Testing a trial state with one node for a linear rotor in an axial field

A linear rotor has H = L² + V with V = −cos²θ, in units of its rotational constant. E₀ < E₁ < … are its levels among functions of θ alone. Here ∇²ψ = ψ″ + ψ′ cot θ, with weight sin θ. With c = cos θ ∈ [−1, 1], V = −c². The state ψ = 1/4 + c has as many nodes as the eigenfunction of E₁, and mean energy C. Prove or refute the claim E₁ ≤ C.

Bounds are rounded outwards (lower ones down, upper ones up), and C is rounded towards E₁. Gaps and percentages come from the rounded numbers as printed.

The variational principle covers the trial state only if it is orthogonal to the exact lowest state. Here ψ′ = −sin θ. Averaging over the normalized measure, ⟨cⁿ⁺²⟩/⟨cⁿ⟩ = (n + 1)/(n + 3) and odd moments vanish, so ⟨c²⟩ = 1/3 and ⟨c⁴⟩ = 1/5. Then
  norm = ⟨c² + c/2 + 1/16⟩ = 1/3 + 1/16 = 19/48
  kinetic = ⟨−c² + 1⟩ = −1/3 + 1 = 2/3
  potential = ⟨−c⁴ − c³/2 − c²/16⟩ = −1/5 − 1/48 = −53/240
so C = (2/3 − 53/240)/(19/48) = 107/95 < 1.1264.

Let ξ = P exp(−∫W dθ) have one node in 0 < θ < π. States that vanish at ξ's node form a subspace of codimension one, on which Barta's argument works on each side, so E₁ ≥ inf U with U = Hξ/ξ = V + div W − W² + (2WP′ − ∇²P)/P and div W = W′ + W cot θ. W is chosen to cancel the pole, and primes mean d/dθ. Take P = c and W = (c/5) sin θ. Then
  2WP′ − ∇²P = 2c³/5 + 8c/5 = (2c²/5 + 8/5)c
  V + div W − W² = c⁴/25 − 11c²/25 − 1/5
  U = c⁴/25 − c²/25 + 7/5
  U − 139/100 = c⁴/25 − c²/25 + 1/100 = (1/25)(c² − 1/2)² ≥ 0
so E₁ ≥ 139/100 = 1.39. That exceeds C, so the claim is false.

A second Ritz value is always an upper bound. Take φ = 1 and the orthogonal χ = c. Matrix elements are taken as (g, Hh) = ∫(g′h′ + Vgh). Averaging over the normalized measure, ⟨cⁿ⁺²⟩/⟨cⁿ⟩ = (n + 1)/(n + 3) and odd moments vanish, so ⟨c²⟩ = 1/3 and ⟨c⁴⟩ = 1/5. Then
  (φ, Hφ) = ⟨−c²⟩ = −1/3
  (φ, Hχ) = ⟨−c³⟩ = 0
  (χ, Hχ) = ⟨−c⁴ − c² + 1⟩ = −1/5 − 1/3 + 1 = 7/15
  ‖χ‖² = ⟨c²⟩ = 1/3
The Ritz values solve (E + 1/3)(E − 7/5) = 0, so E₀ ≤ −1/3 < −0.3333 and E₁ ≤ 7/5 = 1.4.

So 1.3900 ≤ E₁ ≤ 1.4000, a gap of 0.57% of the spacing E₁ − E₀ (1.74). Numerically (uncertified) E₁ ≈ 1.39321. On the same scale the lower bound misses it by 0.18%, and the upper by 0.39%.